A donor in a prolate valley and a parabolic well

The masses along x, y and z are 1, 1 and 2. In effective atomic units H = ½p_x² + ½p_y² + 0.25p_z² + 0.0025z² − 1/r. Enclose E, the lowest level with L_z = m = 2 and even parity under z → −z, in the 3D continuum.

Bounds are rounded outwards (lower ones down, upper ones up), and each ε up to which W ≥ 0 is proved is rounded down. Gaps and percentages come from the printed numbers.

Without the attraction the spectrum starts at E₀ = 0.025, the zero-point energy of the well.

Lowering every inverse mass to 0.5 and dropping the harmonic term leaves a Coulomb level with n = 3, so E ≥ −1/(2·0.5·3²) ≥ −0.11112. The kinetic energy contains 0.25(p_x² + p_y² + p_z²) and 0.25(p_x² + p_y²). Each can take part of the charge, as a Coulomb problem in 3 and 2 dimensions with n ≥ 3 and 5/2. Shares in the ratio 4.5 : 3.125 give E ≥ −1/15.25 ≥ −0.06558. From above, the trial function r² e^(−λr) with nℓ = 3d has ⟨H⟩ = (13/28)λ² − (1/3)λ + 0.005/λ², and λ = 0.47 gives E ≤ −0.03147.

To prove E ≥ ε, show that H − ε has no negative eigenvalue. For a share t of the kinetic energy, write H − ε = [t(p² + λ²)/2 − 1/r] + W. The bracket is diagonal in the Sturmians, which are Coulomb functions with the common exponent λ and ⟨1/r⟩ = 1. Its entries are tλn − 1, with n = radial nodes + ℓ + 1, so only the first few are negative. W is a sum of squares ‖Xψ‖². Projecting each Xψ on a few Sturmians can only lower it, and leaves a finite matrix (Bazley–Fox).

Take t = 0.5, λ = 0.48 and ε = −0.05761, so that W = 0.25(p_x² + p_y²) + 0.0025z² + 0.00001. Drop the last term, which is positive. Let c₁ to c₈ be ψ's coefficients on (nℓ) = 3d, 4d, 5d, 5g, 6d, 6g, 7d, 7g. The bracket is nonnegative on all others, and on these it gives
  −0.28c₁² − 0.04c₂² + 0.2c₃² + 0.2c₄² + 0.44c₅² + 0.44c₆² + 0.68c₇² + 0.68c₈².
Projected on n ≤ 5, the term in p_x² + p_y² adds
  0.3040(c₁ + (17√6/114)c₂ − 0.1149c₃ + (25√7/266)c₄ − (2√14/133)c₅ + 0.07863c₆)²
  + 0.3221(c₂ + (9√14/119)c₃ − (√42/714)c₄ − (4√21/119)c₅ + 0.2153c₆)²
  + 0.2178(c₃ − (√3/54)c₄ + (√6/4)c₅ − (√30/54)c₆)²
  + 0.1333(c₄ + (√10/10)c₆)²
  + 0.1200(c₅)²
  + 0.1200(c₆)².
The term in z² adds
  0.1356(c₁ − (√6/2)c₂ + (√21/7)c₃ + (5√7/7)c₄ − (√14/28)c₅ − (√70/14)c₆)²
  + 0.2035(c₂ − (3√14/7)c₃ − (10√42/63)c₄ + (3√21/14)c₅ + 2.114c₆ − (√21/21)c₇ − (√2310/63)c₈)².
The sum has the diagonal 0.160, 0.730, 1.03, 1.05, 0.849, 1.55, 0.690, 0.798. Eliminating c₈ down to c₁ gives the pivots 0.798, 0.688, 1.41, 0.735, 0.842, 0.600, 0.396, 0.025. With no negative pivots, E ≥ −0.05761.

Now every square is projected on n ≤ N + 1 and ℓ ≤ max ℓ + 1. The upper bound is Rayleigh–Ritz's on n ≤ N, with its own λ, and both are checked in interval arithmetic.
N | max ℓ | functions | λ | t | lower | upper | gap/binding | seconds, given λ
3 | 2 | 1 | 0.55 | 0.39 | −0.0549 | −0.031 | 0.33 | 0.06
4 | 3 | 2 | 0.6 | 0.34 | −0.0538 | −0.032 | 0.31 | 0.05
5 | 4 | 4 | 0.6 | 0.31 | −0.0480 | −0.0434 | 0.064 | 0.05
7 | 6 | 9 | 0.6 | 0.31 | −0.04671 | −0.04570 | 0.014 | 0.05
9 | 8 | 16 | 0.8 | 0.19 | −0.046465 | −0.04619 | 0.0039 | 0.05
12 | 11 | 30 | 0.8 | 0.19 | −0.046389 | −0.046337 | 7.3e-4 | 0.07
16 | 15 | 56 | 0.8 | 0.19 | −0.04637783 | −0.0463746 | 4.5e-5 | 0.08
22 | 19 | 108 | 1 | 0.12 | −0.046377223 | −0.04637700 | 3.1e-6 | 0.1
30 | 23 | 198 | 1.2 | 0.092 | −0.046377193 | −0.046377175 | 2.5e-7 | 0.2
The binding energy obeys 0.071377175 ≤ E₀ − E ≤ 0.071377193, and relative gaps use its lower end. The earlier lower bounds fall short of the best upper one by 91% (heaviest mass), 27% (split charge) and 16% (the worked projection).

At N = 16 and ε = −0.04637783, W = 0.405(p_x² + p_y²) + 0.155|p_z − 0.1iz|² + 0.00095z² + 0.00107783. Without the term in p_x² + p_y², the bound is −0.25; without |p_z − 0.1iz|², the bound is −0.04727; without z², the bound is −0.0507.

Keeping only the lowest angular momenta, at N = 16 and the same λ, with t searched afresh:
max ℓ | its weight in ψ at N = 30 (uncertified) | lower | upper
2 | 0.8772 | −0.0526 | −0.032
4 | 0.1031 | −0.0475 | −0.0435
6 | 0.0162 | −0.04660 | −0.04571
8 | 0.0028 | −0.046424 | −0.04621
10 | 5.4e-4 | −0.046388 | −0.046337

At N = 16 and λ = 0.8, a small t leaves more Sturmians with tλn < 1, and a large t makes W ≥ 0 fail sooner:
t | 1/(tλ) | W ≥ 0 is proved up to ε = | lower
0.02 | 62.5 | 0.01760 | none found
0.05 | 25.0 | 0.00650 | none found
0.1 | 12.5 | −0.01200 | −0.04637764
0.19 | 6.58 | −0.04530 | −0.04637783
0.34 | 3.68 | −0.10080 | −0.1009

The best Ritz function's moments (uncertified), with the first trial's in brackets, are ⟨1/r⟩ ≈ 0.134 (0.157), ⟨x² + y²⟩ ≈ 82.5 (54.3), ⟨z²⟩ ≈ 4.12 (9.05), ⟨p_x² + p_y²⟩ ≈ 0.124 (0.189) and ⟨p_z²⟩ ≈ 0.0617 (0.0316).

Other levels, bounded the same way:
sector | level | lower | upper | level − E ≥ | ≤
m = 0, even in z | 1 | −0.619613 | −0.619591 | −0.573236 | −0.573213
m = 1, even in z | 1 | −0.134902 | −0.134899 | −0.088525 | −0.088521

Varying the coefficient of z²:
coefficient of z² | E₀ | binding at least | at most
0.0004 | 0.01 | 0.067304 | 0.067305
0.0016 | 0.02 | 0.070381 | 0.070382
0.0025 | 0.025 | 0.071377 | 0.071378
0.0064 | 0.04 | 0.073351 | 0.073357